A sum of squares for the Hubbard model on a triangle with three tails

The operator cᵢσ removes an electron of spin σ, with nᵢσ = c†ᵢσcᵢσ and nᵢ = nᵢ↑ + nᵢ↓. Summing over both spins, over all sites and over the bonds 1–2, 1–3, 1–4, 2–3, 2–5, 3–6, H = −Σ t(c†ᵢσcⱼσ + h.c.) + Σ U nᵢ↑nᵢ↓. There are N particles. Enclose the lowest eigenvalue E₀ for
  (a) t = 1 on 1–2, 1–3, 2–3 and 2 elsewhere; U = −2; N = 6
  (b) t = 3; U = −4; N = 6

Bounds are rounded outwards (lower ones down, upper ones up). Percentages come from the rounded numbers as printed.

(a) The aim is to write the energy as a constant plus squares A†A, whose means cannot be negative. H is unchanged by complex conjugation, ↑ ↔ ↓ and the site permutations (1 2 3)(4 5 6) and (1 2)(4 5). Average the ground state over the group that these generate, and write ≃ between operators that then have equal means. Then H ≃ −12c†₁↑c₂↑ − 24c†₁↑c₄↑ − 6n₁↑n₁↓ − 6n₄↑n₄↓. Take
  A₁ = 7c₁↑ − 2c₂↑ − 2c₃↑ − 6c₄↑ − 2n₁↓c₁↑
    A₁†A₁ = 49n₁↑ + 4n₂↑ + 4n₃↑ + 36n₄↑ − 24n₁↑n₁↓ − (14c†₁↑c₂↑ + 14c†₁↑c₃↑ + 42c†₁↑c₄↑ − 4c†₂↑c₃↑ − 12c†₂↑c₄↑ − 12c†₃↑c₄↑ − 4n₁↓c†₁↑c₂↑ − 4n₁↓c†₁↑c₃↑ − 12n₁↓c†₁↑c₄↑ + h.c.) ≃ 57n₁↑ + 36n₄↑ − 48c†₁↑c₂↑ − 84c†₁↑c₄↑ + 48c†₁↑c₅↑ − 24n₁↑n₁↓ + 16n₁↑c†₁↓c₂↓ + 24n₁↑c†₁↓c₄↓
  A₂ = 2c†₁↑ + 5c†₂↑ + 2c†₃↑ + 6c†₅↑ + 2n₂↓c†₂↑
    A₂†A₂ = 69 − 4n₁↑ − 25n₂↑ + 24n₂↓ − 4n₃↑ − 36n₅↑ − 24n₂↑n₂↓ − (10c†₁↑c₂↑ + 4c†₁↑c₃↑ + 12c†₁↑c₅↑ + 10c†₂↑c₃↑ + 30c†₂↑c₅↑ + 12c†₃↑c₅↑ + 4n₂↓c†₁↑c₂↑ + 4n₂↓c†₂↑c₃↑ + 12n₂↓c†₂↑c₅↑ + h.c.) ≃ 69 − 9n₁↑ − 36n₄↑ − 48c†₁↑c₂↑ − 60c†₁↑c₄↑ − 48c†₁↑c₅↑ − 24n₁↑n₁↓ − 16n₁↑c†₁↓c₂↓ − 24n₁↑c†₁↓c₄↓
  A₃ = n₃↓ + 4n₆↑ − 3c†₃↓c₆↓ − 4n₆↑n₆↓
    A₃†A₃ = n₃↓ + 16n₆↑ + 9n₆↓ + 8n₃↓n₆↑ − 9n₃↓n₆↓ − 16n₆↑n₆↓ − 8n₃↓n₆↑n₆↓ − (3c†₃↓c₆↓ + 12n₆↑c†₃↓c₆↓ + h.c.) ≃ n₁↑ + 25n₄↑ − 6c†₁↑c₄↑ − 9n₁↑n₄↑ + 8n₁↑n₄↓ − 16n₄↑n₄↓ − 24n₄↑c†₁↓c₄↓ − 8n₁↑n₄↑n₄↓
  A₄ = 2c†₅↑c₂↓ − 3c†₅↑c₅↓ (a G condition, as squares of one-body operators are called)
    A₄†A₄ = 4n₂↓ + 9n₅↓ − 4n₂↓n₅↑ − 9n₅↑n₅↓ − (6c†₂↓c₅↓ − 6n₅↑c†₂↓c₅↓ + h.c.) ≃ 4n₁↑ + 9n₄↑ − 12c†₁↑c₄↑ − 4n₁↑n₄↓ − 9n₄↑n₄↓ + 12n₄↑c†₁↓c₄↓
  (Σn − 6) ≃ −6 + 6n₁↑ + 6n₄↑, whose mean is 0
Let W = 5A₁†A₁ + 5A₂†A₂ + 7A₃†A₃ + 14A₄†A₄ − 50(Σn − 6), and compare it with the energy term by term:
operator | coefficient in W | in 40H
c†₁↑c₂↑ | 5·(−48) + 5·(−48) = −480 | −480
c†₁↑c₄↑ | 5·(−84) + 5·(−60) + 7·(−6) + 14·(−12) = −930 | −960
n₁↑n₁↓ | 5·(−24) + 5·(−24) = −240 | −240
n₄↑n₄↓ | 7·(−16) + 14·(−9) = −238 | −240
n₁↑ | 5·57 + 5·(−9) + 7 + 14·4 − 50·6 = 3 | 0
c†₁↑c₅↑ | 5·48 + 5·(−48) = 0 | 0
n₁↑c†₁↓c₂↓ | 5·16 + 5·(−16) = 0 | 0
n₄↑ | 5·36 + 5·(−36) + 7·25 + 14·9 − 50·6 = 1 | 0
n₁↑c†₁↓c₄↓ | 5·24 + 5·(−24) = 0 | 0
n₁↑n₄↓ | 7·8 + 14·(−4) = 0 | 0
n₁↑n₄↑n₄↓ | 7·(−8) = −56 | 0
n₄↑c†₁↓c₄↓ | 7·(−24) + 14·12 = 0 | 0
n₁↑n₄↑ | 7·(−9) = −63 | 0
1 | 5·69 − 50·(−6) = 645 | 0
So 40H ≃ W − 645 − 3n₁↑ − n₄↑ − 30c†₁↑c₄↑ + 63n₁↑n₄↑ − 2n₄↑n₄↓ + 56n₁↑n₄↑n₄↓. As ⟨W⟩ ≥ 0 and products of n's have means in [0, 1] and the other terms in [−½, ½], E₀ ≥ (−645 − 3 − 1 − 15 − 2)/40 = −16.65.

For an upper bound, fill the orthogonal orbitals (1, 0, 4, 0, −1, 4), (4, 1, 0, 4, 0, −1) and (0, 4, 1, −1, 4, 0) with both spins. Then γᵢⱼ = ⟨c†ᵢcⱼ⟩ for one spin is the sum of vᵢvⱼ/|v|² over the orbitals v, so γ₁₁ = γ₂₂ = γ₃₃ = γ₄₄ = γ₅₅ = γ₆₆ = 1/2, γ₁₂ = γ₁₃ = γ₂₃ = 2/17, γ₁₄ = γ₂₅ = γ₃₆ = 8/17. By Wick's theorem, ⟨nᵢnⱼ⟩ = γᵢᵢγⱼⱼ − γᵢⱼ², without the last term for opposite spins, so ⟨n₁↑n₁↓⟩ = ⟨n₂↑n₂↓⟩ = ⟨n₃↑n₃↓⟩ = ⟨n₄↑n₄↓⟩ = ⟨n₅↑n₅↓⟩ = ⟨n₆↑n₆↓⟩ = 1/4. This gives −12·(2/17) − 24·(8/17) = −216/17 from the hopping and −12·(1/4) = −3 from the interaction. So ⟨H⟩ = −267/17 ≤ −15.7058.

Hence −16.65 ≤ E₀ ≤ −15.7058, a gap of 7.4% of the energy that the trial state gains by hopping (12.706). Numerically (uncertified) E₀ ≈ −16.0473, so the lower bound has 64% of the slack.

(b) Average as before. Then H ≃ −36c†₁↑c₂↑ − 36c†₁↑c₄↑ − 12n₁↑n₁↓ − 12n₄↑n₄↓. Take
  A₁ = 7c₁↑ − 2c₂↑ − 2c₃↑ − 4c₄↑ − 2n₁↓c₁↑
    A₁†A₁ = 49n₁↑ + 4n₂↑ + 4n₃↑ + 16n₄↑ − 24n₁↑n₁↓ − (14c†₁↑c₂↑ + 14c†₁↑c₃↑ + 28c†₁↑c₄↑ − 4c†₂↑c₃↑ − 8c†₂↑c₄↑ − 8c†₃↑c₄↑ − 4n₁↓c†₁↑c₂↑ − 4n₁↓c†₁↑c₃↑ − 8n₁↓c†₁↑c₄↑ + h.c.) ≃ 57n₁↑ + 16n₄↑ − 48c†₁↑c₂↑ − 56c†₁↑c₄↑ + 32c†₁↑c₅↑ − 24n₁↑n₁↓ + 16n₁↑c†₁↓c₂↓ + 16n₁↑c†₁↓c₄↓
  A₂ = 7c†₁↑ + 10c†₂↑ + 7c†₃↑ + 8c†₅↑ + 4n₂↓c†₂↑
    A₂†A₂ = 262 − 49n₁↑ − 100n₂↑ + 96n₂↓ − 49n₃↑ − 64n₅↑ − 96n₂↑n₂↓ − (70c†₁↑c₂↑ + 49c†₁↑c₃↑ + 56c†₁↑c₅↑ + 70c†₂↑c₃↑ + 80c†₂↑c₅↑ + 56c†₃↑c₅↑ + 28n₂↓c†₁↑c₂↑ + 28n₂↓c†₂↑c₃↑ + 32n₂↓c†₂↑c₅↑ + h.c.) ≃ 262 − 102n₁↑ − 64n₄↑ − 378c†₁↑c₂↑ − 160c†₁↑c₄↑ − 224c†₁↑c₅↑ − 96n₁↑n₁↓ − 112n₁↑c†₁↓c₂↓ − 64n₁↑c†₁↓c₄↓
  A₃ = 6n₆↑ − 3c†₃↓c₆↓ + 2n₃↑n₃↓ − 5n₆↑n₆↓
    A₃†A₃ = 36n₆↑ + 9n₆↓ + 4n₃↑n₃↓ − 9n₃↓n₆↓ − 35n₆↑n₆↓ + 24n₃↑n₃↓n₆↑ − 20n₃↑n₃↓n₆↑n₆↓ − (6n₃↑c†₃↓c₆↓ + 18n₆↑c†₃↓c₆↓ + h.c.) ≃ 45n₄↑ + 4n₁↑n₁↓ − 9n₁↑n₄↑ − 35n₄↑n₄↓ − 12n₁↑c†₁↓c₄↓ − 36n₄↑c†₁↓c₄↓ + 24n₁↑n₁↓n₄↑ − 20n₁↑n₁↓n₄↑n₄↓
  A₄ = 12n₅↓ + 2c†₂↓c₅↓ − 6c†₅↓c₂↓ − 3n₂↑n₂↓ − 9n₅↑n₅↓
    A₄†A₄ = 36n₂↓ + 148n₅↓ + 9n₂↑n₂↓ − 40n₂↓n₅↓ − 135n₅↑n₅↓ − 72n₂↑n₂↓n₅↓ + 54n₂↑n₂↓n₅↑n₅↓ − (72c†₂↓c₅↓ + 6n₂↑c†₂↓c₅↓ − 54n₅↑c†₂↓c₅↓ + h.c.) ≃ 36n₁↑ + 148n₄↑ − 144c†₁↑c₄↑ + 9n₁↑n₁↓ − 40n₁↑n₄↑ − 135n₄↑n₄↓ − 12n₁↑c†₁↓c₄↓ + 108n₄↑c†₁↓c₄↓ − 72n₁↑n₁↓n₄↑ + 54n₁↑n₁↓n₄↑n₄↓
  (Σn − 6) ≃ −6 + 6n₁↑ + 6n₄↑, whose mean is 0
Let W = 7A₁†A₁ + A₂†A₂ + 3A₃†A₃ + A₄†A₄ − 55(Σn − 6):
operator | in W | in 20H
c†₁↑c₂↑ | 7·(−48) − 378 = −714 | −720
c†₁↑c₄↑ | 7·(−56) − 160 − 144 = −696 | −720
n₁↑n₁↓ | 7·(−24) − 96 + 3·4 + 9 = −243 | −240
n₄↑n₄↓ | 3·(−35) − 135 = −240 | −240
n₁↑ | 7·57 − 102 + 36 − 55·6 = 3 | 0
c†₁↑c₅↑ | 7·32 − 224 = 0 | 0
n₁↑c†₁↓c₂↓ | 7·16 − 112 = 0 | 0
n₄↑ | 7·16 − 64 + 3·45 + 148 − 55·6 = 1 | 0
n₁↑c†₁↓c₄↓ | 7·16 − 64 + 3·(−12) − 12 = 0 | 0
n₄↑c†₁↓c₄↓ | 3·(−36) + 108 = 0 | 0
n₁↑n₁↓n₄↑ | 3·24 − 72 = 0 | 0
n₁↑n₄↑ | 3·(−9) − 40 = −67 | 0
n₁↑n₁↓n₄↑n₄↓ | 3·(−20) + 54 = −6 | 0
1 | 262 − 55·(−6) = 592 | 0
So 20H ≃ W − 592 − 3n₁↑ − n₄↑ − 6c†₁↑c₂↑ − 24c†₁↑c₄↑ + 3n₁↑n₁↓ + 67n₁↑n₄↑ + 6n₁↑n₁↓n₄↑n₄↓. Thus E₀ ≥ (−592 − 3 − 1 − 3 − 12)/20 = −30.55.

For an upper bound, fill the orthogonal orbitals (0, −1, −1, 1, −1, −1), (1, 0, 1, 1, −1, 1) and (−1, −1, 0, −1, −1, 1) with both spins. Then γ₁₁ = γ₂₂ = γ₃₃ = γ₁₄ = γ₂₅ = γ₃₆ = 2/5, γ₄₄ = γ₅₅ = γ₆₆ = 3/5, γ₁₂ = γ₁₃ = γ₂₃ = 1/5. By Wick's theorem, ⟨n₁↑n₁↓⟩ = ⟨n₂↑n₂↓⟩ = ⟨n₃↑n₃↓⟩ = 4/25, ⟨n₄↑n₄↓⟩ = ⟨n₅↑n₅↓⟩ = ⟨n₆↑n₆↓⟩ = 9/25. This gives −36·(1/5) − 36·(2/5) = −108/5 from the hopping and −12·(4/25) − 12·(9/25) = −156/25 from the interaction. So ⟨H⟩ = −27.84.

Hence −30.55 ≤ E₀ ≤ −27.84, a gap of 13% of the energy that the trial state gains by hopping (21.6). Numerically E₀ ≈ −28.6866, so the lower bound has 69% of the slack.